An off-centre donor in a parabolic well and a perpendicular magnetic field

The confinement has ω_z = 0.1, and B = 0.2 lies along z. In effective atomic units and without spin, H = ½(p + A)² + 0.005(z − 2)² − 1/r, with A = (−0.1y, 0.1x, 0). Enclose E, the lowest level with L_z = m = −1, in the 3D continuum.

Bounds, including intermediate ones, are rounded outwards (lower ones down, upper ones up). Gaps and percentages come from the printed numbers.

In this sector H = H₀ − 1/r with H₀ = ½p² + 0.005ρ² + 0.005z² − 0.02z − 0.08, where ρ² = x² + y². Its transverse frequency is 0.1. Its spectrum in the sector starts at E₀ = 2·0.1 + 0.5·0.1 − 0.1 = 0.15.

Dropping the harmonic terms leaves the Coulomb level n = 2, so E ≥ −1/8 − 0.1. By the diamagnetic inequality, 0.498(p + A)² − 1/r ≥ −0.5/0.996. The rest of H is at least 0.0035, so E ≥ −0.4986. The tangent 0.005ρ² ≥ 0.0526 − 0.13875/ρ² turns |m| = 1 into 0.85 and n into 1.85, so dropping the well in z, E ≥ −0.1935. Giving 0.36p² to the attraction puts its level n = 2 at −0.125/0.72. Then H₀ − 0.36p² starts at 0.25·√0.28 − 0.1 ≥ 0.0322. Together, E ≥ −0.1415. From above, the trial function r e^(−λr) with nℓ = 2p has ⟨H⟩ = 0.5λ² − 0.5λ − 0.08 + 0.0375/λ², and λ = 0.71 gives E ≤ −0.1085.

To prove E ≥ ε, show that H − ε has no negative eigenvalue. For a share t of the kinetic energy, write H − ε = [t(p² + λ²)/2 − 1/r] + W. The bracket is diagonal in the Sturmians, which are Coulomb functions with the common exponent λ and ⟨1/r⟩ = 1. Its entries are tλn − 1, with n = radial nodes + ℓ + 1, so only the first few are negative. If W ≥ 0, then W ≥ WP(PWP)⁻¹PW for any projector P (Aronszajn), and with P on a few Sturmians that leaves a finite matrix. For one function φ, with w = ⟨s, Wφ⟩ on each Sturmian s, the determinant changes sign, so that one negative eigenvalue is lifted, if ⟨φ, Wφ⟩ + Σw²/(tλn − 1) < 0. Sturmians left out of a table have w = 0.

Take t = 0.577, λ = 0.8 and ε = −0.1228. Then H₀ − 0.2885p² starts at 0.25·√0.423 − 0.1 ≥ 0.062596. That is at least ε + tλ²/2 = 0.06184, so W ≥ 0. For the single Sturmian φ with nℓ = 2p,
  Wφ = [0.6768/r − 0.2772 + 0.005ρ² + 0.005z² − 0.02z]φ.
The table has each operator's element between s and φ at λ = 1. By scaling, w is their sum with the weights −0.2772/0.8 = −0.3465, 0.005/0.8³ ≈ 0.0097656, 0.005/0.8³ ≈ 0.0097656 and −0.02/0.8² = −0.03125, plus 0.6768 for s = φ.
s (nℓ) | overlap | ρ² | z² | z | w | tλn − 1 | w²/(tλn − 1)
2p | 2 | 12 | 3 | 0 | 0.13028 | −0.0768 | −0.22100
3p | −1 | −18 | −9/2 | 0 | 0.12677 | 0.3848 | 0.041764
3d | 0 | 0 | 0 | 3 | −0.093750 | 0.3848 | 0.022841
4p | 0 | 18√10/5 | 9√10/10 | 0 | 0.13897 | 0.8464 | 0.022817
4d | 0 | 0 | 0 | −√6/2 | 0.038273 | 0.8464 | 0.0017307
4f | 0 | −8√15/5 | 8√15/5 | 0 | 0 | 0.8464 | 0
5p | 0 | −6√5/5 | −3√5/10 | 0 | −0.032755 | 1.308 | 8.20e-4
5f | 0 | 2√30/5 | −2√30/5 | 0 | 0 | 1.308 | 0
The last column and ⟨φ, Wφ⟩ = 0.13028 add up to −7.5e-4 < 0. That lifts the bracket's only negative entry, so E ≥ −0.1228.

A mixture φ = Σ c·s does better, at t = 0.42, λ = 1 and ε = −0.122. Then H₀ − 0.21p² starts at 0.25·√0.58 − 0.1 ≥ 0.090394. That covers ε + tλ²/2 = 0.088. With ⟨X⟩ for ⟨s, Xφ⟩ at λ = 1,
  w = ⟨s, Wφ⟩ = 0.58·n·c − 0.458⟨1⟩ + 0.005⟨ρ²⟩ + 0.005⟨z²⟩ − 0.02⟨z⟩.
s (nℓ) | c | ⟨1⟩ | ⟨ρ²⟩ | ⟨z²⟩ | ⟨z⟩ | w | tλn − 1 | w²/(tλn − 1)
2p | 20 | 46.000 | 348.00 | 87.000 | 3.0000 | 4.2470 | −0.16 | −112.73
3p | −6 | −38.000 | −648.00 | −162.00 | −4.5000 | 3.0040 | 0.26 | 34.708
3d | 1 | 3.0000 | 24.000 | 18.000 | 87.000 | −1.1640 | 0.26 | 5.2111
4p | 0 | 9.4868 | 569.21 | 142.30 | 2.8460 | −0.84432 | 0.68 | 1.0483
4d | 0 | −1.2247 | −29.394 | −22.045 | −61.237 | 1.5285 | 0.68 | 3.4358
4f | 0 | 0 | −216.89 | 216.89 | 6.1968 | −0.12394 | 0.68 | 0.0226
5p | 0 | 0 | −246.86 | −61.715 | −0.67082 | −1.5295 | 1.1 | 2.1267
5d | 0 | 0 | 15.712 | 11.784 | 13.748 | −0.13748 | 1.1 | 0.0172
5f | 0 | 0 | 135.84 | −135.84 | −2.1909 | 0.043818 | 1.1 | 0.00175
6p | 0 | 0 | 42.596 | 10.649 | 0 | 0.26623 | 1.52 | 0.0466
6d | 0 | 0 | −3.2071 | −2.4054 | 0 | −0.028063 | 1.52 | 5.18e-4
Here Σ cw = 65.75 and the last column sums to −66.11. Their total is negative, so E ≥ −0.122.

Now P takes all Sturmians with n ≤ N. The upper bound is Rayleigh–Ritz's in the same shells, with its own λ, and both are checked in interval arithmetic.
N | functions | λ | t | lower | upper | gap/binding | seconds, given λ
2 | 1 | 0.8 | 0.577 | −0.1227 | −0.108 | 0.054 | 0.03
3 | 3 | 1 | 0.4228 | −0.12151 | −0.1179 | 0.013 | 0.03
4 | 6 | 0.85 | 0.5317 | −0.12101 | −0.12017 | 0.0031 | 0.04
6 | 15 | 0.85 | 0.5315 | −0.1208969 | −0.120861 | 1.3e-4 | 0.04
8 | 28 | 1.2 | 0.3161 | −0.1208906 | −0.1208878 | 1.0e-5 | 0.05
11 | 55 | 1.2 | 0.3161 | −0.120889098 | −0.120889073 | 9.2e-8 | 0.07
The binding energy obeys 0.270889073 ≤ E₀ − E ≤ 0.270889098, and relative gaps use its lower end. The earlier lower bounds fall short of the best upper one by 38% (free atom), 139% (diamagnetic inequality), 27% (tangent), 7.6% (shared kinetic energy), 0.71% (one-function projection) and 0.41% (mixture).

Perturbation theory from −1/8 adds 0.07 at first order, and −0.264 (ℓ = 1) and −0.0312 (ℓ = 2) at second order. Its total, −0.350, is below the best lower bound by 85% of the binding energy.

Keeping only the lowest angular momenta, at N = 6 and the same λ, with t searched afresh:
max ℓ | its weight in ψ at N = 11 (uncertified) | lower | upper
1 | 0.9639 | −0.12153 | −0.1145
2 | 0.0352 | −0.120907 | −0.12062
3 | 8.2e-4 | −0.120901 | −0.120855
4 | 1.5e-5 | −0.1208973 | −0.120861

The best Ritz function's moments (uncertified), with the first trial's in brackets, are ⟨1/r⟩ ≈ 0.335 (0.355), ⟨ρ²⟩ ≈ 11.3 (11.9), ⟨z²⟩ ≈ 3.35 (2.98) and ⟨z⟩ ≈ 0.646 (0).

Other levels, bounded the same way:
sector | level | lower | upper | level − E ≥ | ≤
m = 0 | 1 | −0.46643 | −0.46641 | −0.34555 | −0.34552
m = −2 | 1 | −0.04903 | −0.04901 | 0.07185 | 0.07188
m = −3 | 1 | −0.01603 | −0.01602 | 0.10485 | 0.10487

The sector's lowest level of H + gz is concave in g, and its slope is the mean ⟨z⟩. So the chords between lower bounds at ±g and E ≤ −0.120889073 enclose that mean.
g | lower at g | lower at −g | mean ≥ | ≤
0.006 | −0.117636441 | −0.125422088 | 0.54 | 0.76
0.0006 | −0.120508033 | −0.121282930 | 0.635 | 0.657
0.00006 | −0.120850419 | −0.120927906 | 0.6442 | 0.6473